The vertical singlet–triplet gap of norharmane, by partitioning

Norharmane, C₁₁H₈N₂, has the SMILES c1ccc2c(c1)[nH]c1cnccc12, whose order numbers its heavy atoms. It is held planar, with these (y, z) in Å: C1 (0.30, −3.22), C2 (−1.06, −2.85), C3 (−1.44, −1.51), C4 (−0.44, −0.53), C5 (0.93, −0.92), C6 (1.31, −2.26), N7 (1.71, 0.22), C8 (0.90, 1.34), C9 (1.21, 2.71), N10 (0.25, 3.64), C11 (−1.03, 3.24), C12 (−1.45, 1.91), C13 (−0.46, 0.92). Hydrogens lie on the outer bisectors, with C–H = 1.09 Å and N–H = 1.01 Å. Ĥ is the Coulomb Hamiltonian of 8 of its 14 valence π electrons (80 electrons in all are frozen) in 8 orbitals: π₄² π₅² π₆² π₇² of Hartree–Fock (RHF) in 6-31G, and the lowest 4 of the 6 virtual π combinations closest to the STO-3G space. Its rounded integrals define a finite-basis problem, not the continuum one. Energies are in mEh, with totals counted from E(RHF) = −529.913 Eh. The Fock levels are π₄ −408 (25% on C13), π₅ −353 (15% each on C12 and C3), π₆ −308 (20% on C1), π₇ −292 (21% on N7), π₈ 158 (16% on N10), π₉ 211 (17% each on C11 and C8), π₁₀ 254 and π₁₁ 267 (22% on C1). Percentages are uncertified weights of orbitals on atoms and, below, of vectors in excitations i → a of the RHF determinant (only the largest are listed). The active orbitals are then relaxed to minimize the mean energy of the two states below (CASSCF), and keep their names.

Bound G = E(triplet) − E(singlet) between the lowest states of each spin in these orbitals (labels in Cs), from growing sets of perturbatively selected configurations. Bounds are rounded outwards. Widths are taken from the printed bounds; other table entries, intermediate steps and diagnostics use unrounded values.

As an exception, the bounds on G come from the printed bounds on the two energies. The Ritz bound U is rounded up.

Each set starts from the heaviest configuration in its spin's lowest state, as found by an untimed diagonalization. The kept configurations give a Ritz bound U, with residual r. Replacing Ĥ's block among the others by anything smaller gives a lower bound, as a small Schur complement. Two choices are a flat floor q, and a scaled diagonal U + κ(D − U), with D each configuration's mean energy. The best q and κ are found from that whole block, and proved by Cholesky factorizations. For small r, the scaled bound is usually about U − e₂/κ, where e₂ = Σr²/(D − U) is the second-order correction.

The singlet (1764 ¹A′ states) starts from RHF's occupations. Its largest second-order terms are 6.17 (π₆ π₇ → π₈ π₉), 5.33 (π₄ π₆ → π₈ π₁₁) and 5.06 (π₅ π₇ → π₉ π₁₀). With a residual norm of 220.86 and q = 148, the flat bound is 74.39 − √(73.61² + 220.86²) ≈ −158.5.
kept | ms | U | ‖r‖ | q | flat bound | e₂ | κ | scaled bound | state that limits κ
1 | 1900 | 0.8 | 221 | 148 | −158.5 | 74.7 | 0.39 | −126.4 | 25% π₇ → π₈
7 | 1800 | −14.4 | 205 | 150 | −161.2 | 62.1 | 0.42 | −126.6 | 42% π₇ → π₈
28 | 1800 | −50.5 | 129 | 153 | −117.0 | 19.9 | 0.47 | −89.9 | 37% π₇ → π₈
107 | 1800 | −67.2 | 78.0 | 189 | −99.7 | 5.09 | 0.54 | −77.7 | 21% π₅ → π₈
312 | 1700 | −71.4 | 40.9 | 251 | −78.4 | 1.28 | 0.60 | −73.8 | 22% π₆ → π₁₀
794 | 3300 | −72.68 | 15.5 | 286 | −73.45 | 0.169 | 0.66 | −72.96 | 7.0% π₄ π₇² → π₈² π₉
With 312 kept, the scaled bound is 0.94 under the uncertified −72.862, and the flat one 5.5. Plain U − e₂ is no bound: with 28 kept it gives −70.4, above that −72.862.

The triplet (2352 ³A′ states) starts from π₆ → π₈. Left outside is a state that is 64% π₇ → π₈, too low for a useful κ. With a residual norm of 190.31 and q = 109, the flat bound is 144.48 − √(35.48² + 190.31²) ≈ −49.2.
kept | ms | U | ‖r‖ | q | flat bound | e₂ | κ | scaled bound | state that limits κ
1 | 2400 | 180.0 | 190 | 109 | −49.2 | – | – | – | 64% π₇ → π₈
7 | 2400 | 154.8 | 181 | 137 | −44.1 | – | – | – | 50% π₇ → π₁₀
35 | 5600 | 128.0 | 162 | 139 | −58.3 | 37.7 | 0.05 | −43.2 | 50% π₇ → π₁₀
133 | 4300 | 102.1 | 107 | 196 | −10.8 | 13.4 | 0.39 | 50.1 | 65% π₆ → π₉
401 | 3800 | 91.1 | 68.6 | 303 | 44.6 | 4.41 | 0.49 | 72.0 | 16% π₅ π₇ → π₉²
1058 | 6700 | 86.57 | 27.1 | 528 | 84.67 | 0.574 | 0.65 | 85.60 | 4.2% π₅ π₆ π₇² → π₈² π₉²
With 401 kept, the scaled bound is 14 under the uncertified 85.931, and the flat one 41. Plain U − e₂ is no bound: with 35 kept it gives 90.3, above that 85.931. Ignoring the signs outside the kept 401, as Gershgorin's discs do, would cut κ from 0.49 to −1.12.

Row by row, with the better lower bound, G lies in [−50.0, 306.4], [−29.7, 281.4], [7.3, 217.9], [117.3, 179.8], [143.4, 164.9] and [158.28, 159.53]. The last is [4.307, 4.342] eV, with a width of 0.79% of the uncertified |G| = 158.8 mEh. In this space the singlet is lower, as row 3 is the first to show.